Frustrating spins 1/2 on an 8-site fragment of the face-centred cubic lattice

All 8 sites have spin s = 1/2. H = Σ J Sᵢ·Sⱼ over 12 bonds:
J = 2 on 1–2, 1–4
J = 1 on 2–6, 3–6, 4–7, 5–6, 5–7, 7–8
J = x on 2–4, 2–5, 4–5, 6–7
As x rises from 0, bound the first point x* at which the ground state's total spin changes.

Bounds are rounded outwards (lower ones down, upper ones up), and the intercepts and slopes of the states' lines are rounded up. Percentages come from the printed bounds.

Write H = A + xB. For x ≤ 0, Lieb–Mattis applies to the sublattices {1,6,7} and {2,3,4,5,8}, of spins 3×1/2 = 3/2 and 5×1/2 = 5/2, so S = 1. Let E be the lowest energy with S = 1, and F that of the other 4 sectors. Certified diagonalization (<0.1 s) gives, at x = 0:
S | multiplets | energy ≥ | slope ⟨B⟩ ≤
0 | 14 | −3.903 | 0.767
1 | 28 | −4.285 | 0.771
2 | 20 | −2.887 | 0.794
3 | 7 | −0.760 | 0.851
4 | 1 | 2.499 | 1.001

Split B into solvable pieces, with S(…) summing spins:
  0.5 S(2,4,5)² ≥ 0.5×(1/2)×(3/2) = 0.375
  S₆·S₇ ≥ −(1/2)×(1/2 + 1) = −0.75
Subtract the squares' s(s+1) terms, 1.5×0.75 = 1.125. So B ≥ 0.375 − 0.75 − 1.125 = −1.5. By Weyl, F ≥ −3.903 − 1.5x while E's state at x = 0 gives E ≤ −4.284 + 0.771x, so x* ≥ 0.381/2.271 ≥ 0.167.

E and F are concave, so they lie above their chords and below their states' lines ⟨A⟩ + x⟨B⟩. The spin holds while one of E's lines is under F's chords, and has changed once one of F's lines is under E's chords. A coarse scan first finds the spin changed at x = 0.5, so start there.
x = 0.5: E ≥ −3.928 with line −4.249 + 0.646x, and F ≥ −4 (S = 0) with line −3.589 − 0.82x.
  −4.249 + 0.646x minus F's chord is −0.346 at 0 and 0.074 at 0.5, so x* ≥ 0.5×0.346/0.42 ≥ 0.411.
  −3.589 − 0.82x minus E's chord is 0.696 at 0 and −0.071 at 0.5, so x* ≤ 0.5×0.696/0.767 ≤ 0.454.
x = 0.43: E ≥ −3.974 with line −4.26 + 0.668x, and F ≥ −3.944 (S = 0) with line −3.604 − 0.789x.
  [0, 0.43] is safe: at worst, at 0.43, −3.972 < −3.944.
  −4.26 + 0.668x minus F's chord is −0.02876 at 0.43 and 0.074 at 0.5, so x* ≥ 0.43 + 0.07×0.02876/0.10276 ≥ 0.4495.
  −3.604 − 0.789x minus E's chord is 0.03073 at 0.43 and −0.0705 at 0.5, so x* ≤ 0.43 + 0.07×0.03073/0.10123 ≤ 0.4513.
x = 0.452: E ≥ −3.9588 with line −4.2575 + 0.6611x, and F ≥ −3.9611 (S = 0) with line −3.5996 − 0.7995x.
  −4.2575 + 0.6611x minus F's chord is −0.029227 at 0.43 and 0.0024172 at 0.452, so x* ≥ 0.43 + 0.022×0.029227/0.0316442 ≥ 0.4503.
  −3.5996 − 0.7995x minus E's chord is 0.030615 at 0.43 and −0.002174 at 0.452, so x* ≤ 0.43 + 0.022×0.030615/0.032789 ≤ 0.4506.

So 0.4503 ≤ x* ≤ 0.4506. The width is 0.067% of the lower end, and Weyl's bound reached 37% of that end. Classical spins start to cant near 0.500. Further diagonalization finds a ground state with S = 0 at x = 0.452, 0.5, 1, 1.5, 2, 3, 5 and 10.